Completing the square for a linear rotor in an axial field

(a) A linear rotor has H = L² + V with V = −6 cos θ − 2 cos²θ, in units of its rotational constant. E₀ is its lowest energy with L_z = 2. Bound E₀ from below by factorizing H, and from above by a trial state.
(b) As in (a), with V = −6 cos θ − 4 cos²θ.
(c) As in (a), with V = −6 cos θ − 6 cos²θ.

Bounds are rounded outwards (lower ones down, upper ones up). Gaps, and the percentages by which bounds miss, come from the rounded numbers as printed.

(a) Writing ψ = f(θ) sin²θ e^(2iϕ) turns H into −∇² + V on f, where ∇²f = f″ + 5f′ cot θ, with weight sin⁵θ, and V gains the constant 6. With c = cos θ ∈ [−1, 1] and the constant 6 included, V = −2c² − 6c + 6.

For real W(θ), integrating ‖f′ + Wf‖² by parts gives H = A†A + U, with A = d/dθ + W and U = V + div W − W², where div W = W′ + 5W cot θ. As A†A ≥ 0, E₀ ≥ inf U, and a number lies under U if the difference can be written with no negative term.

With W = a sin θ, U = (a² − 2)c² + (6a − 6)c + 6 − a², and inf U is largest near a = 1.00. For W = sin θ,
  div W = 6c and W² = 1 − c²
  U = 5 − c²
  U − 4 = 1 − c² ≥ 0
so E₀ ≥ 4.

Upper bound. The mean energy of any trial state is at least E₀. Take f = 1 + c, so that f′ = −sin θ. Averaging over the normalized measure, ⟨cⁿ⁺²⟩/⟨cⁿ⟩ = (n + 1)/(n + 7) and odd moments vanish, so ⟨c²⟩ = 1/7 and ⟨c⁴⟩ = 1/21. Then
  norm = ⟨c² + 2c + 1⟩ = 1/7 + 1 = 8/7
  kinetic = ⟨−c² + 1⟩ = −1/7 + 1 = 6/7
  potential = ⟨−2c⁴ − 10c³ − 8c² + 6c + 6⟩ = −2/21 − 8/7 + 6 = 100/21
and E₀ ≤ (6/7 + 100/21)/(8/7) = 59/12 < 4.917.

A more flexible state does better. Take f = 1 + c + c²/2, so that f′ = (−c − 1) sin θ. With ⟨c⁶⟩ = 5/231 as well,
  norm = ⟨c⁴/4 + c³ + 2c² + 2c + 1⟩ = 1/84 + 2/7 + 1 = 109/84
  kinetic = ⟨−c⁴ − 2c³ + 2c + 1⟩ = −1/21 + 1 = 20/21
  potential = ⟨−c⁶/2 − 7c⁵/2 − 17c⁴/2 − 10c³ − 2c² + 6c + 6⟩ = −5/462 − 17/42 − 2/7 + 6 = 408/77
and E₀ ≤ (20/21 + 408/77)/(109/84) = 5776/1199 < 4.818.

So 4.000 ≤ E₀ ≤ 4.818, a gap of 6.4% of the height above the bottom of the well (12.8). Numerically (uncertified) E₀ ≈ 4.8041. On the same scale the lower bound misses it by 6.3%, and the upper bounds 4.917 and 4.818 by 0.88% and 0.11%. In the numerical state, ⟨A†A⟩ makes up under 1% of E₀ − 4 and ⟨U − 4⟩ the rest.

(b) With c = cos θ ∈ [−1, 1] and the constant 6 included, V = −4c² − 6c + 6.

With W = ac sin θ, U = a²c⁴ + (−a² + 7a − 4)c² − 6c + 6 − a, and inf U is largest near a = 1.69. For W = 2c sin θ,
  div W = 14c² − 2 and W² = 4c² − 4c⁴
  U = 4c⁴ + 6c² − 6c + 4
  U − 5/2 = 4c⁴ + 6c² − 6c + 3/2 = 6(c − 1/2)² + 4c⁴ ≥ 0
so E₀ ≥ 5/2 = 2.5.

Upper bound. Take f = 1 + c, so that f′ = −sin θ. Averaging over the normalized measure, ⟨cⁿ⁺²⟩/⟨cⁿ⟩ = (n + 1)/(n + 7) and odd moments vanish, so ⟨c²⟩ = 1/7 and ⟨c⁴⟩ = 1/21. Then
  norm = ⟨c² + 2c + 1⟩ = 1/7 + 1 = 8/7
  kinetic = ⟨−c² + 1⟩ = −1/7 + 1 = 6/7
  potential = ⟨−4c⁴ − 14c³ − 10c² + 6c + 6⟩ = −4/21 − 10/7 + 6 = 92/21
and E₀ ≤ (6/7 + 92/21)/(8/7) = 55/12 < 4.59.

A more flexible state does better. Take f = 1 + 5c/4 + 3c²/4, so that f′ = (−3c/2 − 5/4) sin θ. With ⟨c⁶⟩ = 5/231 as well,
  norm = ⟨9c⁴/16 + 15c³/8 + 49c²/16 + 5c/2 + 1⟩ = 3/112 + 7/16 + 1 = 41/28
  kinetic = ⟨−9c⁴/4 − 15c³/4 + 11c²/16 + 15c/4 + 25/16⟩ = −3/28 + 11/112 + 25/16 = 87/56
  potential = ⟨−9c⁶/4 − 87c⁵/8 − 161c⁴/8 − 137c³/8 − 5c²/8 + 9c + 6⟩ = −15/308 − 23/24 − 5/56 + 6 = 4531/924
and E₀ ≤ (87/56 + 4531/924)/(41/28) = 11933/2706 < 4.41.

So 2.50 ≤ E₀ ≤ 4.41, a gap of 13% of the height above the bottom of the well (14.4). Numerically (uncertified) E₀ ≈ 4.389. On the same scale the lower bound misses it by 13%, and the upper bounds 4.59 and 4.41 by 1.4% and 0.15%. In the numerical state, ⟨A†A⟩ makes up 31% of E₀ − 5/2 and ⟨U − 5/2⟩ the other 69%.

(c) With c = cos θ ∈ [−1, 1] and the constant 6 included, V = −6c² − 6c + 6.

With W = ac sin θ, U = a²c⁴ + (−a² + 7a − 6)c² − 6c + 6 − a, and inf U is largest near a = 2.00. For W = 2c sin θ,
  div W = 14c² − 2 and W² = 4c² − 4c⁴
  U = 4c⁴ + 4c² − 6c + 4
  U − 9/4 = 4c⁴ + 4c² − 6c + 7/4 = (c − 1/2)²[4(c + 1/2)² + 6] ≥ 0
so E₀ ≥ 9/4 = 2.25.

With W = (bc + a) sin θ, U = b²c⁴ + 2abc³ + (a² − b² + 7b − 6)c² + (−2ab + 6a − 6)c − a² − b + 6, and inf U is largest near a = 1.10 and b = 0.722. For W = (18c/25 + 27/25) sin θ,
  div W = 126c²/25 + 162c/25 − 18/25 and W² = −324c⁴/625 − 972c³/625 − 81c²/125 + 972c/625 + 729/625
  U = 324c⁴/625 + 972c³/625 − 39c²/125 − 672c/625 + 2571/625
  U − 93/25 = (c − 1/2)²(c + 1)(324c/625 + 972/625) + (48/625)(c − 1/4)² ≥ 0
so E₀ ≥ 93/25 = 3.72.

Upper bound. Take f = 1 + c, so that f′ = −sin θ. Averaging over the normalized measure, ⟨cⁿ⁺²⟩/⟨cⁿ⟩ = (n + 1)/(n + 7) and odd moments vanish, so ⟨c²⟩ = 1/7 and ⟨c⁴⟩ = 1/21. Then
  norm = ⟨c² + 2c + 1⟩ = 1/7 + 1 = 8/7
  kinetic = ⟨−c² + 1⟩ = −1/7 + 1 = 6/7
  potential = ⟨−6c⁴ − 18c³ − 12c² + 6c + 6⟩ = −2/7 − 12/7 + 6 = 4
and E₀ ≤ (6/7 + 4)/(8/7) = 17/4 = 4.25.

A more flexible state does better. Take f = 1 + 3c/2 + c², so that f′ = (−2c − 3/2) sin θ. With ⟨c⁶⟩ = 5/231 as well,
  norm = ⟨c⁴ + 3c³ + 17c²/4 + 3c + 1⟩ = 1/21 + 17/28 + 1 = 139/84
  kinetic = ⟨−4c⁴ − 6c³ + 7c²/4 + 6c + 9/4⟩ = −4/21 + 1/4 + 9/4 = 97/42
  potential = ⟨−6c⁶ − 24c⁵ − 75c⁴/2 − 51c³/2 + 3c²/2 + 12c + 6⟩ = −10/77 − 25/14 + 3/14 + 6 = 331/77
and E₀ ≤ (97/42 + 331/77)/(139/84) = 6106/1529 < 3.994.

So 3.720 ≤ E₀ ≤ 3.994, a gap of 1.7% of the height above the bottom of the well (15.9). Numerically (uncertified) E₀ ≈ 3.9389. On the same scale the lower bounds 2.250 and 3.720 miss it by 11% and 1.4%, and the upper bounds 4.250 and 3.994 by 2.0% and 0.35%. In the numerical state, and for the last W, ⟨A†A⟩ makes up 2% of E₀ − 93/25 and ⟨U − 93/25⟩ the other 98%.